Anticommuting sets for the XY model on a graph of six sites and eight bonds

Each site has a spin ½ with Pauli matrices X, Y, Z, and a string is a product of these. Enclose the lowest eigenvalue E₀ of
  (a) H = −2X₁X₂ − 2X₁X₃ − 2X₂X₃ − 2X₂X₄ − 2X₃X₄ − 2X₃X₅ − 2X₃X₆ − 2X₅X₆ − 2Y₁Y₂ − 2Y₁Y₃ − 2Y₂Y₃ − 2Y₂Y₄ − 2Y₃Y₄ − 4Y₃Y₅ − 4Y₃Y₆ − Y₅Y₆
  (b) H = −3X₁X₂ − 3X₁X₃ − 3X₂X₃ − 3X₂X₄ − 3X₃X₄ − X₃X₅ − X₃X₆ − 4X₅X₆ − Y₁Y₂ − Y₁Y₃ − Y₂Y₃ − Y₂Y₄ − Y₃Y₄ − 2Y₃Y₅ − 2Y₃Y₆ − Y₅Y₆

Bounds are rounded outwards (lower ones down, upper ones up). Percentages come from the rounded numbers as printed.

(a) Giving each term its own lowest eigenvalue, E₀ ≥ −35. These terms anticommute:
  X₁X₂ with Y₁Y₃, Y₂Y₃, Y₂Y₄
  X₁X₃ with Y₁Y₂, Y₂Y₃, Y₃Y₄, Y₃Y₅, Y₃Y₆
  X₂X₃ with Y₁Y₂, Y₁Y₃, Y₂Y₄, Y₃Y₄, Y₃Y₅, Y₃Y₆
  X₂X₄ with Y₁Y₂, Y₂Y₃, Y₃Y₄
  X₃X₄ with Y₁Y₃, Y₂Y₃, Y₂Y₄, Y₃Y₅, Y₃Y₆
  X₃X₅ with Y₁Y₃, Y₂Y₃, Y₃Y₄, Y₃Y₆, Y₅Y₆
  X₃X₆ with Y₁Y₃, Y₂Y₃, Y₃Y₄, Y₃Y₅, Y₅Y₆
  X₅X₆ with Y₃Y₅, Y₃Y₆
A sum Σ aP of mutually anticommuting strings squares to Σ a², so it is at least −√(Σ a²). Splitting the terms into such groups,
  −2X₁X₂ − 2Y₁Y₃ ≥ −√(4 + 4) = −2√2
  −2Y₁Y₂ − 2X₂X₄ ≥ −√(4 + 4) = −2√2
  −2X₁X₃ − 2Y₃Y₄ ≥ −√(4 + 4) = −2√2
  −2X₂X₃ − 4Y₃Y₅ ≥ −√(4 + 16) = −2√5
  −2Y₂Y₃ − 2X₃X₆ ≥ −√(4 + 4) = −2√2
  −2X₃X₄ − 2Y₂Y₄ ≥ −√(4 + 4) = −2√2
  −2X₃X₅ − Y₅Y₆ ≥ −√(4 + 1) = −√5
  −2X₅X₆ − 4Y₃Y₆ ≥ −√(4 + 16) = −2√5
and E₀ ≥ −10√2 − 5√5 ≥ −25.3225.

Putting a = ⟨P⟩ gives Σ⟨P⟩² ≤ 1 on any such set. These inequalities can be added with weights, even where the sets overlap. The weighted sets
  5 × {X₁X₃, Y₁Y₂}
  5 × {X₂X₃, Y₁Y₃}
  4 × {X₁X₂, Y₂Y₃}
  1 × {X₂X₄, Y₂Y₃}
  2 × {X₁X₂, Y₂Y₄}
  1 × {X₂X₃, Y₂Y₄}
  2 × {X₃X₄, Y₂Y₄}
  5 × {X₂X₄, Y₃Y₄}
  1 × {X₁X₃, Y₃Y₅}
  4 × {X₃X₄, Y₃Y₅}
  5 × {X₃X₆, Y₃Y₅}
  4 × {X₃X₅, Y₃Y₆}
  6 × {X₅X₆, Y₃Y₆}
  2 × {X₃X₅, Y₅Y₆}
  1 × {X₃X₆, Y₅Y₆}
add up to 6⟨X₁X₂⟩² + 6⟨X₁X₃⟩² + 6⟨X₂X₃⟩² + 6⟨X₂X₄⟩² + 6⟨X₃X₄⟩² + 6⟨X₃X₅⟩² + 6⟨X₃X₆⟩² + 6⟨X₅X₆⟩² + 5⟨Y₁Y₂⟩² + 5⟨Y₁Y₃⟩² + 5⟨Y₂Y₃⟩² + 5⟨Y₂Y₄⟩² + 5⟨Y₃Y₄⟩² + 10⟨Y₃Y₅⟩² + 10⟨Y₃Y₆⟩² + 3⟨Y₅Y₆⟩² ≤ 48. By Cauchy–Schwarz, with each squared coupling divided by its coefficient in that sum,
  ⟨H⟩² ≤ 48·(4/6 + 4/6 + 4/6 + 4/6 + 4/6 + 4/6 + 4/6 + 4/6 + 4/5 + 4/5 + 4/5 + 4/5 + 4/5 + 16/10 + 16/10 + 1/3) = 3088/5,
so E₀ ≥ −24.8516.

For an upper bound, take these blocks side by side (unnormalized, with Z = 1 on ↑):
  2i|↑↑↑⟩ + 3|↑↑↓⟩ + 4|↑↓↑⟩ − 3i|↑↓↓⟩ + 3|↓↑↑⟩ − 4i|↓↑↓⟩ − 3i|↓↓↑⟩ − 2|↓↓↓⟩ on sites 1, 2 and 4, with ⟨X₁⟩ = ⟨X₂⟩ = ⟨X₄⟩ = 0, ⟨Y₁⟩ = ⟨Y₄⟩ = −18/19, ⟨Y₂⟩ = −17/19, ⟨X₁X₂⟩ = ⟨X₂X₄⟩ = 6/19, ⟨Y₁Y₂⟩ = ⟨Y₂Y₄⟩ = 18/19
  i|↑↑↑⟩ + 2|↑↑↓⟩ + 2|↑↓↑⟩ − 2i|↑↓↓⟩ + 2|↓↑↑⟩ − 2i|↓↑↓⟩ − 2i|↓↓↑⟩ − |↓↓↓⟩ on sites 3, 5 and 6, with ⟨X₃⟩ = 0, ⟨Y₃⟩ = −12/13, ⟨X₃X₅⟩ = ⟨X₃X₆⟩ = ⟨X₅X₆⟩ = 4/13, ⟨Y₃Y₅⟩ = ⟨Y₃Y₆⟩ = ⟨Y₅Y₆⟩ = 12/13
A term's mean is the product of its parts' means in the blocks. This gives ⟨H⟩ = −2·(6/19) − 2·(6/19) − 2·(4/13) − 2·(4/13) − 2·(4/13) − 2·(18/19) − 2·(−18/19)·(−12/13) − 2·(−17/19)·(−12/13) − 2·(18/19) − 2·(−12/13)·(−18/19) − 4·(12/13) − 4·(12/13) − 12/13 = −5028/247 ≤ −20.3562.

Hence −24.8516 ≤ E₀ ≤ −20.3562, a gap of 22% of the trial energy's depth below the spectrum's mean (at 0). Numerically (uncertified) E₀ ≈ −21.9508, so the lower bound has 65% of the slack. In the numerical ground state the sets have Σ⟨P⟩² ≈ 0.79, 0.68, 0.77, 0.77, 0.94, 0.75, 0.79, 0.86, 0.78, 0.78, 0.76, 0.76, 0.89, 0.92, 0.92. Equality in the bound would need, among other things, ⟨X₂X₃⟩ ≈ 0.64, ⟨X₃X₅⟩ ≈ 0.64 and ⟨X₃X₆⟩ ≈ 0.64, where that state has 0.40, 0.42 and 0.42.

(b) Term by term, E₀ ≥ −31. Grouping the terms,
  −3X₁X₂ − Y₁Y₃ ≥ −√(9 + 1) = −√10
  −Y₁Y₂ − 3X₁X₃ ≥ −√(1 + 9) = −√10
  −3X₂X₃ − Y₂Y₄ ≥ −√(9 + 1) = −√10
  −Y₂Y₃ − 3X₂X₄ ≥ −√(1 + 9) = −√10
  −3X₃X₄ − 2Y₃Y₆ ≥ −√(9 + 4) = −√13
  −Y₃Y₄ − X₃X₆ ≥ −√(1 + 1) = −√2
  −X₃X₅ − Y₅Y₆ ≥ −√(1 + 1) = −√2
  −2Y₃Y₅ − 4X₅X₆ ≥ −√(4 + 16) = −2√5
and E₀ ≥ −2√2 − 2√5 − 4√10 − √13 ≥ −23.5553.

The weighted sets
  2 × {X₁X₃, Y₁Y₂}
  2 × {X₂X₃, Y₁Y₃}
  1 × {X₁X₂, Y₂Y₃}
  1 × {X₂X₄, Y₂Y₃}
  2 × {X₁X₂, Y₂Y₄}
  2 × {X₂X₄, Y₃Y₄}
  1 × {X₁X₃, Y₃Y₅}
  1 × {X₂X₃, Y₃Y₅}
  3 × {X₃X₄, Y₃Y₅}
  4 × {X₅X₆, Y₃Y₆}
  1 × {X₃X₅, Y₅Y₆}
  1 × {X₃X₆, Y₅Y₆}
add up to 3⟨X₁X₂⟩² + 3⟨X₁X₃⟩² + 3⟨X₂X₃⟩² + 3⟨X₂X₄⟩² + 3⟨X₃X₄⟩² + ⟨X₃X₅⟩² + ⟨X₃X₆⟩² + 4⟨X₅X₆⟩² + 2⟨Y₁Y₂⟩² + 2⟨Y₁Y₃⟩² + 2⟨Y₂Y₃⟩² + 2⟨Y₂Y₄⟩² + 2⟨Y₃Y₄⟩² + 5⟨Y₃Y₅⟩² + 4⟨Y₃Y₆⟩² + 2⟨Y₅Y₆⟩² ≤ 21. By Cauchy–Schwarz,
  ⟨H⟩² ≤ 21·(9/3 + 9/3 + 9/3 + 9/3 + 9/3 + 1 + 1 + 16/4 + 1/2 + 1/2 + 1/2 + 1/2 + 1/2 + 4/5 + 4/4 + 1/2) = 2709/5,
so E₀ ≥ −23.2766.

For an upper bound, start from the uniform mixture with X₁X₂ = X₁X₃ = X₃X₄ = X₅X₆ = Y₅Y₆ = 1. With c = cos θ and s = sin θ, U = exp(iθG/2) has U†PU = cP + i·sPG if P anticommutes with G. Apply U in turn for
  G = X₃Y₅Z₆, c₁ = 3/5, s₁ = 4/5
  G = Z₃X₄Y₆, c₂ = 40/41, s₂ = −9/41
Only products of the fixed strings have nonzero means in the starting state, so ⟨X₁X₂⟩ = ⟨X₂X₄⟩ = 1, ⟨X₁X₃⟩ = ⟨X₂X₃⟩ = ⟨X₃X₄⟩ = ⟨X₅X₆⟩ = c₂ = 40/41, ⟨X₃X₅⟩ = s₁c₂ = 32/41, ⟨X₃X₆⟩ = s₁ = 4/5, ⟨Y₁Y₂⟩ = ⟨Y₁Y₃⟩ = ⟨Y₂Y₃⟩ = ⟨Y₂Y₄⟩ = ⟨Y₃Y₄⟩ = 0, ⟨Y₃Y₅⟩ = −c₁s₂ = 27/205, ⟨Y₃Y₆⟩ = −s₂ = 9/41, ⟨Y₅Y₆⟩ = c₁ = 3/5. This gives ⟨H⟩ = −3 − 3·(40/41) − 3·(40/41) − 3 − 3·(40/41) − 32/41 − 4/5 − 4·(40/41) − 2·(27/205) − 2·(9/41) − 3/5 = −4421/205 ≤ −21.5658.

Hence −23.2766 ≤ E₀ ≤ −21.5658, a gap of 7.9% of the trial energy's depth below the spectrum's mean (at 0). Numerically E₀ ≈ −22.1115, so the lower bound has 68% of the slack. In the ground state the sets have Σ⟨P⟩² ≈ 0.92, 0.89, 0.96, 0.96, 0.98, 0.98, 0.94, 0.91, 0.94, 0.98, 0.97, 0.97. Equality in the bound would need, among other things, ⟨Y₃Y₆⟩ ≈ 0.45, ⟨Y₂Y₃⟩ ≈ 0.45 and ⟨Y₁Y₃⟩ ≈ 0.45, where that state has 0.24, 0.13 and 0.20.